Two-photon Rabi model with a Kerr term: can a converged truncation be trusted?

A doublet (σz = ±1, σ₊ = σ₋† = |↑⟩⟨↓|) couples to an untruncated oscillator a. In units of a's quantum,
H = a†a + 10σz + 0.0005a†²a² + 0.51(a² + a†²)(σ₊ + σ₋).
Among the states that H connects to |0,↓⟩ (no quanta), the lowest level seems to settle when a few are kept. Is that plateau the sector's ground energy?

Bounds are rounded outwards (lower ones down, upper ones up). Gaps and percentages come from the printed numbers, and the percentage for the plateau is rounded up.

a²σ₊ annihilates |0,↓⟩, and a†²σ₊ and a†²σ₋ alternately generate |0,↓⟩, |2,↑⟩, |4,↓⟩, |6,↑⟩, |8,↓⟩, …. In this chain d(n) = ⟨n|H|n⟩ and β(n) = ⟨n−1|H|n⟩², counting sites from 0.
|4j,↓⟩: d(2j) = 4j − 10 + 0.0005(4j)(4j−1) = 0.008j² + 3.998j − 10, β(2j) = 0.2601(4j)(4j−1).
|4j+2,↑⟩: d(2j+1) = (4j+2) + 10 + 0.0005(4j+2)(4j+1) = 0.008j² + 4.006j + 12.001, β(2j+1) = 0.2601(4j+2)(4j+1).
Thus d = −10, 12.001, −5.994, 16.015, −1.972, 20.045, 2.066, 24.091, … and β = 0, 0.5202, 3.1212, 7.803, 14.5656, 23.409, 34.3332, 47.3382, ….

Cut after sites 1, 2, 3, 4, 6 and 8, the chain gives the upper bounds −10.02361902, −10.02447875, −10.02455051, −10.02455635, −10.02455711 and −10.02455712.

Further along, a flat wave of alternating sign has about this energy:
n | (d(n) + d(n+1))/2 | β(n+1) | β(n+2) | mean d minus both √β
2 | 5.0105 | 7.803 | 14.5656 | −1.60
4 | 9.0365 | 23.409 | 34.3332 | −1.66
10 | 21.2105 | 120.1662 | 143.5752 | −1.73
20 | 41.8205 | 447.8922 | 492.1092 | −1.53
40 | 84.2405 | 1727.5842 | 1813.4172 | 0.0920
100 | 221.1005 | 10560.5802 | 10771.2612 | 14.6
200 | 481.2005 | 41928.6402 | 42347.4012 | 70.7
400 | 1121.4005 | 167088.7602 | 167923.6812 | 303

For any weight q > 0, a link can lower the energy by at most qψ(n)² + (β/q)ψ(n−1)², by a completed square. So H ≥ diag R, with R(n) = d(n) − q(n) − β(n+1)/q(n+1) and q(0) = 0. The weights q(2j) = 0.6(4j) and q(2j+1) = 0.75(4j+2) give
R(2j) = 0.008j² + 3.998j − 10 − 0.6(4j) − 0.3468(4j+1) = 0.008j² + 0.2108j − 10.3468,
R(2j+1) = 0.008j² + 4.006j + 12.001 − 0.75(4j+2) − 0.4335(4j+3) = 0.008j² − 0.728j + 9.2005.
So the lowest energy is E ≥ R(0) = −10.3468.

Now keep up to 6 sites exact. Beyond site 5, R(n) ≥ R(6) = −9.6424 ≥ x = −10.02457, so there the pivots of H − x, eliminated inwards by p(n) = d(n) − x − β(n+1)/p(n+1), are at least q(n). From q(6) = 7.2, rounding down:
p(5): 30.06957 − 34.3332/7.2 → 25.30107
p(4): 8.05257 − 23.409/25.30107 → 7.12735
p(3): 26.03957 − 14.5656/7.12735 → 23.99594
p(2): 4.03057 − 7.803/23.99594 → 3.70538
p(1): 22.02557 − 3.1212/3.70538 → 21.18322
p(0): 0.02457 − 0.5202/21.18322 → 0.00001
All are positive, so E ≥ −10.02457. Each row below is a separate certificate, whose pivots keep more digits than the worked ones. With S = d(0) − E ≈ 0.0246:
last site kept | lower (pivots) | upper (chain cut there) | gap/S | time
1 | −10.13 (tail) | −10.02 | 4.5 | 3 ms
2 | −10.02518 | −10.02447 | 0.029 | 3 ms
3 | −10.024561 | −10.024550 | 4.5e-4 | 4 ms
4 | −10.0245606 | −10.0245563 | 1.7e-4 | 4 ms
5 | −10.02455719 | −10.02455703 | 6.5e-6 | 4 ms
(tail): set by the least R further out.

So the plateau is the lowest level, to within 0.0003% of S. The last trial state peaks on site 0, |0,↓⟩, with ⟨a†a⟩ ≈ 0.00340 and ⟨σz⟩ ≈ −0.998 (uncertified). The first bound is short by 1310% of S.